Nine particles with a logarithmic potential: the lowest level of each permutation symmetry

Nine particles of equal mass move in the three-dimensional continuum at zero total momentum, with H = Σpᵢ²/2m + Σv(rᵢⱼ) over 36 pairs and v(r) = ln r. Units are ħ = m = 1. Functions of their positions are sorted by Young diagrams, from the symmetric [9] to the antisymmetric [1,1,1,1,1,1,1,1,1]. Bound the bottom E of the spectrum for each diagram with at most four rows. Which orderings follow?

Bounds and ranges are rounded outwards (lower ends down, upper ends up); error margins can move even an exact value by one in its last digit. Gaps come from the printed numbers.

Pairs. At zero total momentum H is the sum over pairs of ap² + v with a = 2/9 (Hall–Post), so an even pair is above that operator's lowest even level, and an odd pair above its lowest odd one. These are at least 0.2922 and 0.8891. On average, even pairs outnumber odd ones by the diagram's content, Σ(column − row).
Stars. H is also half the sum, over each choice of a central particle, of the others moving independently around it in ap² + v with a = 1/8 (Lévy-Leblond). They must fill its levels as if each column of the diagram were one kind of fermion. Let Fₙ be the sum of the lowest n states; labels such as 1p count the levels within a partial wave. A column of length n then contributes [(9 − n)Fₙ + nFₙ₋₁]/2. The lowest states are at or above 0.0046 (1s) and 0.6014 (1p ×3).
diagram | content | even, odd pairs | pairs: E ≥
[9] | 36 | 36, 0 | 10.51
[8,1] | 27 | 31.5, 4.5 | 13.20
[7,2] | 20 | 28, 8 | 15.29
[7,1,1] | 18 | 27, 9 | 15.89
[6,3] | 15 | 25.5, 10.5 | 16.78
[6,2,1] | 12 | 24, 12 | 17.68
[6,1,1,1] | 9 | 22.5, 13.5 | 18.57
[5,4] | 12 | 24, 12 | 17.68
[5,3,1] | 8 | 22, 14 | 18.87
[5,2,2] | 6 | 21, 15 | 19.47
[5,2,1,1] | 4 | 20, 16 | 20.06
[4,4,1] | 6 | 21, 15 | 19.47
[4,3,2] | 3 | 19.5, 16.5 | 20.36
[4,3,1,1] | 1 | 18.5, 17.5 | 20.96
[4,2,2,1] | −1 | 17.5, 18.5 | 21.56
[3,3,3] | 0 | 18, 18 | 21.26
[3,3,2,1] | −3 | 16.5, 19.5 | 22.15
[3,2,2,2] | −6 | 15, 21 | 23.05
Stars beat pairs for none of these; for [3,2,2,2] they give 5 F₄ + 4 F₃ + 4 F₁ ≥ 13.89.

Upper bounds come from one determinant for each column, a product that has exactly that symmetry because the columns fill nested sets of oscillator orbitals, the lowest being exp(−r²/2s), filled in the order x, y, z, xx, xy, xz, yy, …. With Q quanta, their internal kinetic energy is (Q + 12)/2s, and their potential energy is a sum of Talmi integrals Iₖ, the means of v in the densities r²ᵏ exp(−r²/2s). As v is concave in r², any tangent α + λr² lies above it, and that solvable problem bounds E from the same side (envelope theory). The gap to the best lower bound is relative to the trial state's kinetic energy.
diagram | Q | ⟨V⟩ | s | E ≤ | envelope: E ≤ | gap
[9] | 0 | 36I₀ | 0.333 | 11.36 | 18.01 | 4.7%
[8,1] | 1 | (63/2)I₀ + (9/2)I₁ | 0.361 | 14.30 | 20.89 | 6.1%
[7,2] | 2 | (111/4)I₀ + (15/2)I₁ + (3/4)I₂ | 0.389 | 17.04 | 23.55 | 9.7%
[7,1,1] | 2 | 27I₀ + 9I₁ | 0.389 | 17.14 | 23.55 | 6.9%
[6,3] | 3 | (99/4)I₀ + 9I₁ + (9/4)I₂ | 0.417 | 19.58 | 26.04 | 16%
[6,2,1] | 3 | (47/2)I₀ + (23/2)I₁ + I₂ | 0.417 | 19.75 | 26.04 | 12%
[6,1,1,1] | 3 | (45/2)I₀ + (27/2)I₁ | 0.417 | 19.88 | 26.04 | 7.3%
[5,4] | 4 | (45/2)I₀ + 9I₁ + (9/2)I₂ | 0.444 | 21.94 | 28.36 | 24%
[5,3,1] | 4 | (83/4)I₀ + (25/2)I₁ + (11/4)I₂ | 0.444 | 22.18 | 28.36 | 18%
[5,2,2] | 4 | 20I₀ + 14I₁ + 2I₂ | 0.444 | 22.28 | 28.36 | 16%
[5,2,1,1] | 4 | (77/4)I₀ + (31/2)I₁ + (5/4)I₂ | 0.444 | 22.38 | 28.36 | 13%
[4,4,1] | 5 | (75/4)I₀ + 12I₁ + (21/4)I₂ | 0.472 | 24.43 | 30.54 | 28%
[4,3,2] | 5 | (35/2)I₀ + (29/2)I₁ + 4I₂ | 0.472 | 24.60 | 30.54 | 24%
[4,3,1,1] | 5 | (67/4)I₀ + 16I₁ + (13/4)I₂ | 0.472 | 24.70 | 30.54 | 21%
[4,2,2,1] | 5 | 16I₀ + (35/2)I₁ + (5/2)I₂ | 0.472 | 24.80 | 30.54 | 18%
[3,3,3] | 6 | 15I₀ + 15I₁ + 6I₂ | 0.5 | 26.86 | 32.60 | 31%
[3,3,2,1] | 6 | (55/4)I₀ + (35/2)I₁ + (19/4)I₂ | 0.5 | 27.03 | 32.60 | 27%
[3,2,2,2] | 6 | (51/4)I₀ + (39/2)I₁ + (15/4)I₂ | 0.5 | 27.16 | 32.60 | 23%

What follows. The bounds order 85 of the 153 pairs of diagrams, through chains of these steps: [9] is below [8,1]; [8,1] is below [7,2], [7,1,1] and [6,3]; [7,2] and [7,1,1] are below [6,2,1], [6,1,1,1], [5,4], [5,3,1], [5,2,2] and [4,4,1]; [6,3], [6,2,1] and [6,1,1,1] are below [5,2,1,1], [4,3,2], [4,3,1,1], [4,2,2,1], [3,3,3] and [3,3,2,1]; [5,4] is below [3,3,2,1] and [3,2,2,2]; [5,3,1], [5,2,2] and [5,2,1,1] are below [3,2,2,2]. Among them are [7,1,1] < [5,4], [6,1,1,1] < [4,3,2] and [6,1,1,1] < [3,3,3], where neither diagram comes from the other by moving boxes downwards. The step from [9] to [8,1] costs between 1.8 and 3.8.